Delsarte–Yudin and Cohn–Woo three-point bounds for 24 particles on the sphere S³ with the Coulomb repulsion 1/r

N = 24 classical particles lie on the unit sphere in ℝ⁴, and r is the chord between two. The energy E sums 1/r over all 276 pairs, and E₀ is its minimum.

Bounds are rounded outwards (lower ones down, upper ones up). The percentages that pairs and triples leave or close come from the printed bounds.

With t = x·y = 1 − r²/2, a pair has f(t) = 1/(2 − 2t)^(1/2). The zonal polynomials of S³ are P₁ = t, P₂ = (4t² − 1)/3, P₃ = 2t³ − t, P₄ = (16t⁴ − 12t² + 1)/5, P₅ = (16t⁵ − 16t³ + 3t)/3, P₆ = (64t⁶ − 80t⁴ + 24t² − 1)/7, … By the addition theorem, each structure factor S_k = 1 + (1/12) Σ_pairs P_k(t) is a sum of squares. For h = Σ c_k P_k,
E = 288 c₀ − 12 h(1) + Σ_pairs (f − h) + 12 Σ_(k≥1) c_k S_k,
so E₀ ≥ 288 c₀ − 12 h(1) if h ≤ f and c₁, c₂, … ≥ 0.

Where should h touch f? The uniform moments are ⟨t^j⟩ = 0, 1/4, 0, 1/8, 0, 5/64, … If S₁ to S_m vanished, a particle's 23 partners would have Σ t^j = 24⟨t^j⟩ − 1 = −1, 5, −1, 2, −1, 7/8, … up to j = m. Rule m, the Gauss or Radau quadrature for these sums, puts w partners at each root t of a polynomial. As f's derivatives are nonnegative, its Hermite interpolant there is an h ≤ f. Each has c_k ≥ 0, and proves E₀ ≥ 12 Σ w f. The last column is the rule's own 1 + Σ w P_(m+1)(t), which no real configuration can make negative. All entries are calculated from the unrounded t and w.
m | polynomial | t (w) | f(t) | lower bound | S_(m+1)
1 | 23t + 1 | −1/23 (23) | 0.6922 | 191.0 | −6.6
2 | (t + 1)(11t − 2) | −1 (4.38), 2/11 (18.62) | 0.5000, 0.7817 | 200.93 | −6.5
3 | 19t² + 3t − 4 | −0.545 (10.62), 0.387 (12.38) | 0.5690, 0.9029 | 206.62 | −2.5
4 | (t + 1)(12t² − t − 2) | −1 (1.36), −0.369 (11.47), 0.452 (10.16) | 0.5000, 0.6044, 0.9552 | 207.892 | −1.3
5 | 10t³ + 6t² − 3t − 1 | −0.817 (3.32), −0.258 (10.42), 0.475 (9.26) | 0.5245, 0.6305, 0.9759 | 208.180 | 2.1
At m = 6, the rule has a root outside (−1, 1). Rule 5 has S₇ = 3.8, S₈ = −0.58, S₉ = −0.49, S₁₀ = 1.5, S₁₁ = 0.88. Imposing S_k ≥ 0 up to k = 20 gives 208.205.

For an explicit h of degree 5, round the nodes to −0.8, −0.8, −0.3, −0.3, 0.5, 0.5 (doubled where h is tangent). Calculated unrounded and shown to 5 decimals, f's divided differences are
order 0: 0.52705, 0.52705, 0.62017, 0.62017, 1, 1
order 1: 0.1464, 0.18625, 0.23853, 0.47478, 1
order 2: 0.07971, 0.10455, 0.29532, 0.65652
order 3: 0.04968, 0.14675, 0.4515
order 4: 0.07467, 0.23443
order 5: 0.12289
h = 0.52705 + 0.1464(t + 0.8) + 0.07971(t + 0.8)² + 0.04968(t + 0.8)²(t + 0.3) + 0.07467(t + 0.8)²(t + 0.3)² + 0.12289(t + 0.8)²(t + 0.3)²(t − 0.5)
= 0.70548 + 0.34363t + 0.26133t² + 0.28645t³ + 0.28359t⁴ + 0.12289t⁵
= 0.80626 + 0.52526 P₁ + 0.35551 P₂ + 0.20467 P₃ + 0.08862 P₄ + 0.02304 P₅.
Here f − h = (t + 0.8)²(t + 0.3)²(t − 0.5)² f⁽⁶⁾(ξ)/720 ≥ 0, h(1) = 2.0034 and E₀ ≥ 208.16.

Could real particles follow rule 5? Call its shells A, B, C. The polynomials ℓ_a = Σ ℓ_ak P_k that are 1 on shell a and 0 on the others are 0.1765 − 0.3005 P₁ + 1.0368 P₂, 0.337 − 0.835 P₁ − 1.8291 P₂, 0.4865 + 1.1355 P₁ + 0.7922 P₂. Sums of their products would be uniform averages, so a pair in shell c, at t, would carry 24 Σ ℓ_ak ℓ_bk P_k(t)/n_k − ℓ_a(1)δ_bc − ℓ_b(1)δ_ac triangles with the other sides a and b, where n_k = 1, 4, 9 counts harmonics. The table uses the unrounded t and ℓ, and takes each triangle on one of its sides.
ab on c | Gram determinant | count
AA on A | −2.096 | 0.077
AB on A | −0.747 | −0.295
AC on A | 0.073 | 2.54
BB on A | 0.091 | 4.28
BC on A | 0.24 | 6.431
CC on A | −0.488 | 0.29
BB on B | 0.767 | 4.118
BC on B | 0.705 | 3.933
CC on B | 0.366 | 3.278
CC on C | 0.538 | 4.471
The count is negative for AB on A. The count is positive, although a negative determinant forbids the triangle, for AA on A and CC on A.

For three distinct particles x, y, z let u = x·y, v = x·z, p = y·z − uv and q = (1 − u²)(1 − v²). The zonal polynomials of the azimuths about x become Q₀ = 1, Q₁ = p, Q₂ = (3p² − q)/2, Q₃ = (5p³ − 3pq)/2, Q₄ = (35p⁴ − 30p²q + 3q²)/8, Q₅ = (63p⁵ − 70p³q + 15pq²)/8, … Averaged over triples, M_k[i, j] = 22⟨u^i v^j Q_k⟩ + ⟨u^(i+j) (1 − u²)^k⟩ is positive semidefinite, by the same addition theorem, and the Gram determinant requires q ≥ p². A semidefinite program adds this up to total degree D, and interval arithmetic verifies its bound.
D | moments | nearest shells t (w) with w > 0.06, uncertified | lower bound | seconds
10 | 66 | …, −0.88 (1.9), −0.5 (4.5), −0.17 (7.5), 0.48 (8.6), 0.55 (0.4) | 208.228 | 0.6
12 | 101 | …, −0.55 (3.5), −0.22 (7.7), 0.05 (0.9), 0.46 (6.4), 0.53 (2.6) | 208.2692 | 1.4
14 | 146 | …, −0.36 (4.4), −0.14 (5.2), 0.35 (1.6), 0.49 (7.5), 0.64 (0.1) | 208.2861 | 9.7
16 | 203 | …, −0.49 (4.1), −0.23 (5.8), −0.03 (1.9), 0.44 (5.5), 0.53 (3.5) | 208.3064 | 45

The best of 1000 numerical descents has, numerically, the same distances around every particle. Its pairs lie at t = −1 (×12), −1/2 (×96), 0 (×72), 1/2 (×96), where f = 0.5000, 0.5774, 0.7071, 1.000. Its verified energy gives 208.3064 ≤ E₀ ≤ 208.3374. Random positions average 234.28, so the correlation energy (the amount that the upper bound saves) is 25.94. Pairs alone leave 0.51% of the correlation energy. Triples close 17.4% of that at D = 10, 48.5% at D = 12, 61.3% at D = 14 and 76.6% at D = 16, leaving 0.12%.

At D = 12 the gain over pairs (uncertified) falls to 94% without M₀, 3% without M₁, 41% without M₂, 64% without M₃ and 90% without M₄. It stays above 95% without any one of q ≥ p² and M₅. These tests don't cover the other constraints. At D = 16, S₁ to S₉ are 0, 0.00089, 0, 0.0039, 0.064, 2.6, 2.3, 0.44, 0.21 in the relaxed optimum (where 0 means under 10⁻⁴) and 0, 0, 0, 0, 0, 3.4, 0, 2.7, 0 in the trial. On the trial, the certificate's slack comes from M₄ (37%), penalized triangles (35%), M₆ (14%), M₀ (14%) and smaller terms (under 1%). No pair's slack can exceed the gap, so interval bounds on it show that a ground state has every r ≥ 0.42.